Which approximations are provably too low? 8 electrons in 6 orbitals of CuCl₂⁻ with its Cu–Cl2 and Cu–Cl3 bonds stretched to 2.80 Å

CuCl₂⁻, linear at the metal, with its Cu–Cl2 and Cu–Cl3 bonds stretched from 2.13 to 2.80 Å. It lies along z. We keep 8 electrons in 6 localized RHF/def2-SVP orbitals, and freeze the other 56. Filled in the mean field: 1 = dxy(Cu), 2 = dx²−y²(Cu), 3 = dyz(Cu), 4 = dxz(Cu). Empty: 5 = outer dxy(Cu), 6 = outer dx²−y²(Cu). Outer orbitals lie beyond the valence shells.
H = Σ h_pq E_pq + ½ Σ (pq|rs) (E_pq E_rs − δ_qr E_ps), where E_pq = a†_p↑ a_q↑ + a†_p↓ a_q↓. It is defined by these rounded integrals, in millihartree, with h_pq = h_qp and (pq|rs) = (qp|rs) = (rs|pq). Any others are small, and are set to zero.
h11 = −7012, h22 = −7012, h33 = −6935, h44 = −6935, h55 = −3406, h66 = −3406, h15 = 1669, h26 = 1669
(11|11) = 1019, (11|22) = 977, (11|33) = 944, (11|44) = 944, (11|55) = 653, (11|66) = 634, (22|22) = 1019, (22|33) = 944, (22|44) = 944, (22|55) = 634, (22|66) = 653, (33|33) = 1024, (33|44) = 946, (33|55) = 617, (33|66) = 617, (44|44) = 1024, (44|55) = 617, (44|66) = 617, (55|55) = 522, (55|66) = 497, (66|66) = 522
(12|12) = 21, (13|13) = 39, (14|14) = 39, (15|15) = 141, (16|16) = 7, (23|23) = 39, (24|24) = 39, (25|25) = 7, (26|26) = 141, (34|34) = 39, (35|35) = 12, (36|36) = 12, (45|45) = 12, (46|46) = 12, (56|56) = 12
(11|15) = −262, (11|26) = −247, (22|15) = −247, (22|26) = −262, (33|15) = −237, (33|26) = −237, (44|15) = −237, (44|26) = −237, (55|15) = −95, (55|26) = −97, (66|15) = −97, (66|26) = −95
(12|16) = −8, (12|25) = −8, (12|56) = 9, (13|24) = 17, (13|35) = −13, (13|46) = −6, (14|23) = −17, (14|36) = 6, (14|45) = −13, (15|26) = 126, (16|25) = 7, (23|36) = −13, (23|45) = 6, (24|35) = −6, (24|46) = −13, (35|46) = 5, (36|45) = −5

Which of several standard estimates of the lowest singlet level are too high, and which too low? A trial state can show that one is too high, but only a lower bound that one is too low. The answer is for this Hamiltonian, not the real molecule. The exact low levels and their states were computed first, by diagonalization. No proof relies on them, but they were used to pose the problem, and help to choose where to start, which bounds to try or keep and when to stop. A ket such as |2u22d0⟩ is the normalized, spin-adapted configuration with those occupations n1, n2, …, where u and d are single electrons that raise and lower the running spin by ½ (Condon–Shortley phases, creators in orbital order). Numbers are shown rounded, so 0.00 need not be exactly zero, and bounds are rounded outwards. Any number whose inputs aren't all shown comes from unrounded values, and a list of the lowest or largest may stop within a tie.

Setting up
E₁ ≤ E₂ ≤ … are the levels of H on the 105 singlet configurations of 8 electrons.
Measure energies from ⟨222200|H|222200⟩ = −29338. The mean field of |222200⟩, F_pq = h_pq + Σ_r n_r [(pq|rr) − ½(pr|rq)], has F11 = −362, F22 = −362, F33 = −360, F44 = −360, F55 = 1464 and F66 = 1464, with the rest at most 1 in size.
The lowest diagonal energies:
  |222200⟩ at 0
  ⟨2u22d0|H|2u22d0⟩ = F55 − F22 − (22|55) + 2(25|25) = 1464 + 362 − 634 + 2·7 = 1206 (dx²−y²(Cu) → outer dxy(Cu))
  ⟨u2220d|H|u2220d⟩ = F66 − F11 − (11|66) + 2(16|16) = 1464 + 362 − 634 + 2·7 = 1206 (dxy(Cu) → outer dx²−y²(Cu))
  |222ud0⟩ at 1231, |222u0d⟩ at 1231

The estimates (all computed, from |222200⟩)
  MP2: −27.6
  Epstein–Nesbet second order: −206²/2963 − 141²/2863 − 141²/2863 − … = −35.1
  Davidson's correction: CISD gives −30.71 with the weight 0.990 on |222200⟩, and (2 − 0.9903) times that is −31.01
  linearized CCSD: −31.01
  CCSD: −30.68
  CCSD(T): −31.51

A trial state for E₁
Let ψ be the normalized lowest state in a trial space of selected configurations, with the mean μ (an upper bound), the residual r = (H − μ)ψ and the variance σ² = |r|². Select |222200⟩. Then μ = 0.0 and σ² = 101000.

To second order, E₁ ≈ −35. So try to prove E₁ < −27.6, which takes an upper bound on E₁.

Improving the trial state for E₁
Adding a configuration f, with residual r and Δ = H_ff − μ, should lower μ by the second-order gain √(Δ²/4 + r²) − Δ/2 ≈ r²/Δ. Each addition cancels its share of σ², but brings new residuals.
Candidates to add:
  |202202⟩ (dx²−y²(Cu)² → outer dx²−y²(Cu)²): r = 141, Δ = 2863, gain 6.9, share 20%
  |uu22dd⟩ (dxy(Cu) dx²−y²(Cu) → outer dxy(Cu) outer dx²−y²(Cu)): r = −206, Δ = 2963, gain 14, share 42%
  |ud22ud⟩: r = −133, Δ = 2733, gain 6.5, share 18%
  |022220⟩ (dxy(Cu)² → outer dxy(Cu)²): r = 141, Δ = 2863, gain 6.9, share 20%
This step's goal is to bring the upper bound on E₁ below −27.7. Steps of fewer configurations were tried first, but the best of each size falls short of that. Add them all. Then μ = −29.6 and σ² = 7760.

Hence E₁ ≤ −29.6, which is below −27.6. So MP2 is too high.

To second order, E₁ ≈ −32.0. So try to prove E₁ < −30.68, which takes an upper bound on E₁.

Improving the trial state for E₁
Candidates to add:
  |2u220d⟩ (dx²−y²(Cu) → outer dx²−y²(Cu)): r = −0.059·173 − 0.043·235 − 0.040·111 − 0.996·1.4 = −26, Δ = 1485, gain 0.46, share 9%
  |u222d0⟩ (dxy(Cu) → outer dxy(Cu)): r = −0.059·173 − 0.043·235 − 0.040·111 − 0.996·1.4 = −26, Δ = 1485, gain 0.46, share 9%
  |u022d2⟩ (dxy(Cu) dx²−y²(Cu)² → outer dxy(Cu) outer dx²−y²(Cu)²): r = −0.059·387 − 0.0426·412 − 0.040·212 = −48.9, Δ = 4741, gain 0.50, share 31%
  |0u222d⟩ (dxy(Cu)² dx²−y²(Cu) → outer dxy(Cu)² outer dx²−y²(Cu)): r = −0.059·387 − 0.0426·412 − 0.040·212 = −48.9, Δ = 4741, gain 0.50, share 31%
  |002222⟩ (dxy(Cu)² dx²−y²(Cu)² → outer dxy(Cu)² outer dx²−y²(Cu)²): r = −0.0593·206 − 0.0426·141 − 0.0426·141 − 0.040·133 = −29.5, Δ = 6542, gain 0.13, share 11%
This step's goal is to bring the upper bound on E₁ below −30.8. Steps of fewer configurations were tried first, but the best of each size falls short of that. Add |2u220d⟩, |u022d2⟩ and |0u222d⟩, the best three of these for μ. Then μ = −30.98 and σ² = 1470. Choosing by share gives μ = −30.7, σ² = 1810.

Hence E₁ ≤ −30.9, which is below −30.68. So CCSD is too high.

To second order, E₁ ≈ −31.6. So try to prove E₁ > −35.1, which takes a lower bound on E₁. Onsager's argument and a polynomial in the occupations were tried for a direct bound on E₁, without success.

A lower bound on E₂
Bounds on E₂, E₃, E₄ and E₅ were sought with 285 choices of the squares to drop, and the one below was picked for a wide gap, favouring fewer states to follow. Another on E₂ reached β = 719 (computed), but the simpler proof is kept. For any occupations ν, put ρ_pp = n_p − ν_p and, for p < q, ρ_pq = E_pq + E_qp. With a and b running over these pairs, H = c + Σ u_a ρ_a + W, where W = ½ Σ (a|b) ρ_a ρ_b and u_pq = h_pq + Σ_r [ν_r (pq|rr) − ½(pr|rq)]. Any part of W with a positive definite matrix is a sum of squares and can be dropped, as in Onsager's argument.
Take ν from |222200⟩, so that u_pq = F_pq + ½ Σ_r (ν_r − 1)(pr|rq):
  u11 = −362 + ½(1019 + 21 + 39 + 39 − 141 − 7) = 123
  u22 = −362 + ½(21 + 1019 + 39 + 39 − 7 − 141) = 123
  u33 = −360 + ½(39 + 39 + 1024 + 39 − 12 − 12) = 198.5
  u44 = −360 + ½(39 + 39 + 39 + 1024 − 12 − 12) = 198.5
  u55 = 1464 + ½(141 + 7 + 12 + 12 − 522 − 12) = 1283
  u66 = 1464 + ½(7 + 141 + 12 + 12 − 12 − 522) = 1283
  u15 = −1 + ½(−262 − 8 − 13 − 13 + 95) = −101.5
  u26 = −1 + ½(−8 − 262 − 13 − 13 + 95) = −101.5
There W has the mean ½ Σ (pq|pq)⟨ρ_pq²⟩ = 141 + 7 + 7 + 141 + 12 + 12 + 12 + 12 = 344, so c = −344. The rounded matrix (a|b) is positive definite, by an exact check, once 0.5 is added to each (pq|pq) with p < q. As ρ_pq² ≤ 4, this shows that W ≥ −½·0.5·4·15 = −15. That leaves the one-electron operator −1645 + Σ u_pq E_pq. Rotating the orbitals to diagonalize u turns its diagonal into 114.2, 114.2, 198.5, 198.5, 1291.8 and 1291.8. The lowest fillings in this sector:
  222200, one singlet: −1645 + 2·114.186 + 2·114.186 + 2·198.5 + 2·198.5 = −394.3
  222110, one singlet: −394.26 − 198.5 + 1291.814 = 699.1
  222101, one singlet: −394.26 − 198.5 + 1291.814 = 699.1
So E₁ ≥ −395 and E₂ ≥ 699. If the first level is E and the second is at least β > μ, then ⟨(H − E)(H − β)⟩ ≥ 0 gives Temple's bound E ≥ μ − σ²/(β − μ), whose last term is the loss. With β = 699, E₁ ≥ −30.982 − 1474/730 = −33.01.

Hence E₁ ≥ −33.01, which is above −35.1. So Epstein–Nesbet second order is too low.

To second order, E₁ ≈ −31.6. So try to prove E₁ < −31.01, which takes an upper bound on E₁.

Improving the trial state for E₁
The largest |r| are 19 on |u222d0⟩, 18 on |002222⟩ and 15 on |22uudd⟩. Totals above each cut:
  above 10: seven configurations, gain 0.55, share 93%
  above 5: nine configurations, gain 0.58, share 99.5%
Add all above 10, which takes the trial space from eight to 15 configurations. Then μ = −31.548 and σ² = 127. So E₁ ≥ −31.548 − 127/731 = −31.722.

Hence E₁ ≤ −31.548, which is below −31.51. So Davidson's correction, linearized CCSD and CCSD(T) are too high.

Result
E₁ lies in [−31.722, −31.548], which bounds each estimate's error:
  MP2, at −27.63: [3.9, 4.1], too high
  Epstein–Nesbet second order, at −35.1: [−3.6, −3.3], too low
  Davidson's correction, at −31.007: [0.54, 0.72], too high
  linearized CCSD, at −31.014: [0.53, 0.71], too high
  CCSD, at −30.683: [0.86, 1.04], too high
  CCSD(T), at −31.51: [0.03, 0.22], too high
Diagonalization gives E₁ = −31.588 (computed).